An organic radical with 19 nuclei, in a field

An electron spin 1/2 has H = 400 Sᶻ + Σ A S·I (model values, MHz) with 1 × ¹⁴N (I = 1, A = 60), 1 × ²H (I = 1, A = 15), 2 × ¹H (I = 1/2, A = 10), 9 × ¹⁹F (I = 1/2, A = −5) and 6 × ¹H (I = 1/2, A = −24). Bound the lowest energy E at M = Sᶻ + Σ Iᶻ = −4, 0 and 3.

Bounds are rounded outwards (lower ones down, upper ones up), and the pieces' minima and the coefficients in Hψ/ψ are rounded down. Gains and percentages come from the printed bounds.

A star of bonds has no sign problem, so by Perron–Frobenius each group's total spin K is maximal in the lowest state, K = (1, 1, 1, 9/2, 3). Give each a piece A S·K + βSᶻ − μm, with m = Sᶻ + Kᶻ. These sum to H − μM if Σβ = 400 + 4μ, and then E ≥ μM + the sum of their minima. Their lower Breit–Rabi levels are −A/4 − μm − ½√(A²(K+½)² + 2Aβm + β²), or AK/2 ± β/2 − μm in the stretched states m = ±(K+½). With μ = 0, β = (282, 71, 47, 0, 0) gives E ≥ −176.667 − 44.408 − 29.445 − 11.250 − 36.000 = −297.77 at every M.

Barta's bound is E ≥ min Hψ/ψ for any ψ > 0, with the off-diagonal elements made negative. View a group as 2K qubits with n up, and take ψ = Π zⁿ. To the diagonal energy, flip-flops add −Σ|A|z(2K − n)/2 with the electron up, and −Σ|A|n/(2z) with it down.

M = −4. The basis state Sᶻ = −1/2, Kᶻ = (1, 1, 1, −7/2, −3) gives E ≤ −(400 + 60×1 + 15×1 + 10×1 + 5×7/2 + 24×3)/2 = −287.25. With μ = 1.4 the minima are:
  A = 60, β = 258, at m = 1/2: −15 − 0.7 − ½√(90² + 15480 + 258²) ≥ −165.820
  A = 15, β = 63.6, at m = 1/2: −3.75 − 0.7 − ½√(22.5² + 954 + 63.6²) ≥ −41.549
  A = 10, β = 43, at m = 1/2: −2.5 − 0.7 − ½√(15² + 430 + 43²) ≥ −28.220
  A = −5, β = 30, at m = −4: 1.25 + 5.6 − ½√(25² + 1200 + 30²) ≥ −19.251
  A = −24, β = 11, at m = −7/2 (stretched): −36 − 5.5 + 4.9 ≥ −36.600
So E ≥ −165.820 − 41.549 − 28.220 − 19.251 − 36.600 − 5.6 = −297.04. With z = (4.75, 4.75, 4.75, 1.58, 1.08), Hψ/ψ is at least:
  electron up, Σn = 6: −312.31 + 172.5n₁ + 43.125n₂ + 28.75n₃ + 1.45n₄ + 0.96n₅, least at (0, 0, 0, 0, 6): −306.55
  electron down, Σn = 7: −204.75 − 36.316n₁ − 9.079n₂ − 6.053n₃ + 0.917n₄ + 0.888n₅, least at (2, 2, 2, 0, 1): −306.758
So E ≥ −306.758 by Barta. Diagonalizing 242 states certifies [−291.1239, −291.1238], with ⟨Kᶻ⟩ ≈ (0.99, 1.00, 1.00, −3.50, −2.99).

M = 0. The basis state Sᶻ = −1/2, Kᶻ = (1, 1, 1, 1/2, −3) gives E ≤ −(400 + 60×1 + 15×1 + 10×1 − 5×1/2 + 24×3)/2 = −277.25. With μ = 2.3 the minima are:
  A = 60, β = 223, at m = 1/2: −15 − 1.15 − ½√(90² + 13380 + 223²) ≥ −149.576
  A = 15, β = 56, at m = 1/2: −3.75 − 1.15 − ½√(22.5² + 840 + 56²) ≥ −38.375
  A = 10, β = 37, at m = 1/2: −2.5 − 1.15 − ½√(15² + 370 + 37²) ≥ −25.809
  A = −5, β = 74, at m = −1: 1.25 + 2.3 − ½√(25² + 740 + 74²) ≥ −37.806
  A = −24, β = 19.2, at m = −5/2: 6 + 5.75 − ½√(84² + 2304 + 19.2²) ≥ −37.567
So E ≥ −149.576 − 38.375 − 25.809 − 37.806 − 37.567 = −289.133. With z = (4.3, 4.3, 4.3, 4.3, 1.2), Hψ/ψ is at least:
  electron up, Σn = 10: −343.9 + 159n₁ + 39.75n₂ + 26.5n₃ + 8.25n₄ + 2.4n₅, least at (0, 0, 0, 4, 6): −296.5
  electron down, Σn = 11: −204.75 − 36.977n₁ − 9.245n₂ − 6.163n₃ + 1.918n₄ + 2n₅, least at (2, 2, 2, 5, 0): −299.93
So E ≥ −299.93 by Barta. Diagonalizing 366 states certifies [−281.5139, −281.5138], with ⟨Kᶻ⟩ ≈ (0.99, 1.00, 1.00, 0.49, −2.98).

M = 3. The basis state Sᶻ = −1/2, Kᶻ = (1, 1, 1, 7/2, −3) gives E ≤ −(400 + 60×1 + 15×1 + 10×1 − 5×7/2 + 24×3)/2 = −269.75. With μ = 3 the minima are:
  A = 60, β = 220, at m = 1/2: −15 − 1.5 − ½√(90² + 13200 + 220²) ≥ −148.504
  A = 15, β = 55, at m = 1/2: −3.75 − 1.5 − ½√(22.5² + 825 + 55²) ≥ −38.251
  A = 10, β = 37, at m = 1/2: −2.5 − 1.5 − ½√(15² + 370 + 37²) ≥ −26.159
  A = −5, β = 73, at m = 3: 1.25 − 9 − ½√(25² − 2190 + 73²) ≥ −38.426
  A = −24, β = 27, at m = −7/2 (stretched): −36 − 13.5 + 10.5 ≥ −39.000
So E ≥ −148.504 − 38.251 − 26.159 − 38.426 − 39.000 + 9 = −281.34. With z = (4.29, 4.29, 4.29, 8.57, 1.23), Hψ/ψ is at least:
  electron up, Σn = 13: −441.285 + 158.7n₁ + 39.675n₂ + 26.45n₃ + 18.925n₄ + 2.76n₅, least at (0, 0, 0, 7, 6): −292.25
  electron down, Σn = 14: −204.75 − 36.994n₁ − 9.249n₂ − 6.166n₃ + 2.208n₄ + 2.243n₅, least at (2, 2, 2, 8, 0): −291.904
So E ≥ −292.25 by Barta. Diagonalizing 291 states certifies [−273.9881, −273.9880], with ⟨Kᶻ⟩ ≈ (0.99, 1.00, 1.00, 3.49, −2.99).

Each bound's distance from the upper end of E's enclosure, relative to that end's gain below the basis state. The last two bounds optimize a log ψ that is quadratic in the n's:
M | gain | pieces | Barta | quadratic, lower | quadratic, upper
−4 | 3.8738 | 153% | 404% | −291.86 (19%) | −291.1228 (0.026%)
0 | 4.2638 | 179% | 432% | −282.61 (26%) | −281.5092 (0.11%)
3 | 4.238 | 173% | 431% | −274.79 (19%) | −273.9850 (0.071%)